5 particles with the Coulomb repulsion 1/r in a periodic 2D cell

5 identical classical particles lie in a periodic cell of area 5, which is a 1 : √3 rectangle. They and their images interact by v(r) = 1/r, in a uniform neutralizing background. Enclose e₀, the least value of the energy per particle e.

Bounds, including those on the frustration, are rounded outwards (lower ones down, upper ones up). Gaps come from the printed bounds.

The edges are 1.699, 2.943, and the wave exp(2πik·x) with indices (n₁ n₂) has k² = q/8.66, where q = 3n₁² + n₂². Take Ewald's split v = s + w with s = erfc(√π r)/r, and let a hat denote the Fourier transform. Then e = b + ½ Σ s(r) + ½ Σ m ŵ(k). The first sum is over a particle's partners and images, averaged over particles, and the second over k ≠ 0, with m = |Σ exp(2πik·x)|²/25. The constant is b = [−ŝ(0) − w(0)]/2 = −2. Both sums are nonnegative, and a particle's own images give 1.21×10⁻⁵, so e₀ ≥ −2.0000.

A Bravais lattice fits if its reciprocal basis has integer indices with determinant ±5. The best found are:
basis | q | first three r (partners) | ½ Σ s | ½ Σ m ŵ | e, at most
(1 2) (1 −3) | 7, 12 | 0.899 (2), 1.177 (2), 1.225 (2) | 0.0314 | 0.0314 | −1.9372
(1 1) (1 −4) | 4, 19 | 0.68 (2), 1.359 (2), 1.481 (2) | 0.131 | 0.131 | −1.738
(1 0) (0 5) | 3, 25 | 0.589 (2), 1.177 (2), 1.699 (2) | 0.241 | 0.241 | −1.518
(0 1) (5 0) | 1, 75 | 0.34 (2), 0.68 (2), 1.019 (2) | 1.302 | 1.302 | 0.61
None of 304 numerical descents beats the first.

Following Delsarte and Yudin, move a function g(x) = Σ g_k cos(2πk·x)/5 from the first sum to the second. Both stay nonnegative if g lies below s summed over images and g_k ≥ −ŵ(k), and the bound rises by [g₀ − g(0)]/2. Linear programs find g, and Taylor bounds on boxes prove the inequality. Gaps are relative to the 0.0628 between b and the upper bound. Unused waves have g_k = 0, so their ½ Σ m ŵ is dropped, which is listed for the best trial on the same scale. The relaxed (dual) optimum can give an unused wave an impossible m ≤ −0.002, and the first with k² < 5.5 is named.
q up to | waves | lower bound | gap | dropped | violated | seconds
1 | 2 | −1.9917 | 87% | 50% | m(1 0) = −0.60 | 0.08
4 | 10 | −1.9769 | 63% | 50% | m(1 4) = −0.29 | 0.1
9 | 16 | −1.9589 | 35% | 7.1% | m(1 4) = −0.30 | 0.06
19 | 36 | −1.9499 | 20% | under 0.1% | m(2 3) = −0.20 | 0.1
28 | 56 | −1.9495 | 20% | under 0.1% | m(3 4) = −0.091 | 0.08
43 | 78 | −1.9494 | 19% | under 0.1% | – | 0.09
So −1.9494 ≤ e₀ ≤ −1.9372.

Some waves of the best certificate, with m averaged over those related by symmetry (uncertified; 0 means zero within the solvers' tolerance):
indices | number | q | k | ŵ | ŵ + g_k | m, relaxed | m, trial
(0 1) | 2 | 1 | 0.340 | 1.16 | 1.14 | 0 | 0
(1 0) | 2 | 3 | 0.589 | 0.238 | 0.192 | 0 | 0
(0 2) | 2 | 4 | 0.680 | 0.130 | 0.0942 | 0 | 0
(1 1) | 4 | 4 | 0.680 | 0.130 | 0.0858 | 0 | 0
(1 2) | 4 | 7 | 0.899 | 0.0269 | 0 | 0.35 | 0.50
(0 3) | 2 | 9 | 1.019 | 0.0104 | 0 | 0.088 | 0
(1 3) | 4 | 12 | 1.177 | 0.00269 | 0 | 0.72 | 0.50
(2 0) | 2 | 12 | 1.177 | 0.00269 | 0 | 0.76 | 0
(2 1) | 4 | 13 | 1.225 | 0.00174 | 0 | 0.16 | 0.50
Over all waves, and from unrounded values, the trial's ½ Σ (ŵ + g_k) m is 1% of the gap, and its pairs' s − g is the rest.

The infinite triangular crystal has e = −1.9605. This cell provably frustrates it, by between 0.011 and 0.024 per particle.